A Delsarte–Yudin test of an eigenspace embedding of the local McLaughlin graph as a ground state of 1/r² on S²⁰

N = 162 classical particles lie on the unit sphere in ℝ²¹, and r is the chord between two. The energy E sums 1/r² over all 13041 pairs, and E₀ is its minimum. The candidate is the vertices of the local McLaughlin graph, which is distance-regular with intersection array {56, 45; 1, 24}, projected on the eigenspace −16 of its adjacency matrix and normalized.

Bounds are rounded outwards (lower ones down, upper ones up).

A vertex has 56, 105 others at graph distances 1, 2. The eigenvalue equation for the inner products t_i at distance i reads 56t₁ = −16, 1 + 10t₁ + 45t₂ = −16t₁, so they are −2/7, 1/7. Their squares sum to 54/7 over all vertices, which confirms the dimension 162/(54/7) = 21.

With t = x·y = 1 − r²/2, a pair has f(t) = 1/(2 − 2t). The zonal polynomials of S²⁰ are P₁ = t, P₂ = (21t² − 1)/20, P₃ = (23t³ − 3t)/20, P₄ = (575t⁴ − 138t² + 3)/440, … Decimals are calculated from unrounded values, and then rounded.
t | partners n | f | P₂ | P₃ | P₄
−2/7 | 56 | 7/18 | 1/28 | 11/686 | −2129/211288
1/7 | 105 | 7/12 | −1/35 | −31/1715 | 127/132055
So E/N = ½ Σ n f = 2989/72. The candidate's structure factors S_k = 1 + Σ n P_k are S₁ = 0, S₂ = 0, S₃ = 0, S₄ = 2025/3773, so it's a 3-design. Any configuration's S_k are sums of squares, and for h = Σ c_k P_k,
2E/N = 162c₀ − h(1) + Σ n (f − h) + Σ_(k≥1) c_k S_k.
A bound needs h ≤ f and c₁, c₂, … ≥ 0.

Equality needs h to touch f at each of the candidate's values of t, tangentially. That takes degree 3, which the design's strength covers. The divided differences of f at −2/7, −2/7, 1/7, 1/7 are
order 0: 7/18, 7/18, 7/12, 7/12
order 1: 49/162, 49/108, 49/72
order 2: 343/972, 343/648
order 3: 2401/5832
Newton's products expand as
t + 2/7 = 2/7 + P₁
(t + 2/7)² = 19/147 + (4/7) P₁ + (20/21) P₂
(t + 2/7)²(t − 1/7) = 3/343 + (3/23) P₁ + (20/49) P₂ + (20/23) P₃
So h = 3059/5832 + (24941/44712) P₁ + (245/486) P₂ + (12005/33534) P₃. The slack f − h = (2401/5832)(t + 2/7)²(t − 1/7)²/(1 − t) is nonnegative on [−1, 1).

Hence E₀/N ≥ (162c₀ − h(1))/2 = (162 × 3059/5832 − 35/18)/2. Both slack sums vanish exactly on the candidate, so it is a ground state, and 41.513888 ≤ E₀/N ≤ 41.513889. Newton's products have no negative coefficient on P₁, P₂, …, so the proof works for every f with nonnegative derivatives: the candidate is universally optimal in Cohn and Kumar's sense.

Lower degrees give 40.0 (degree 1, contacts at −0.006) and 40.86 (degree 2, contacts at −1, 0.036).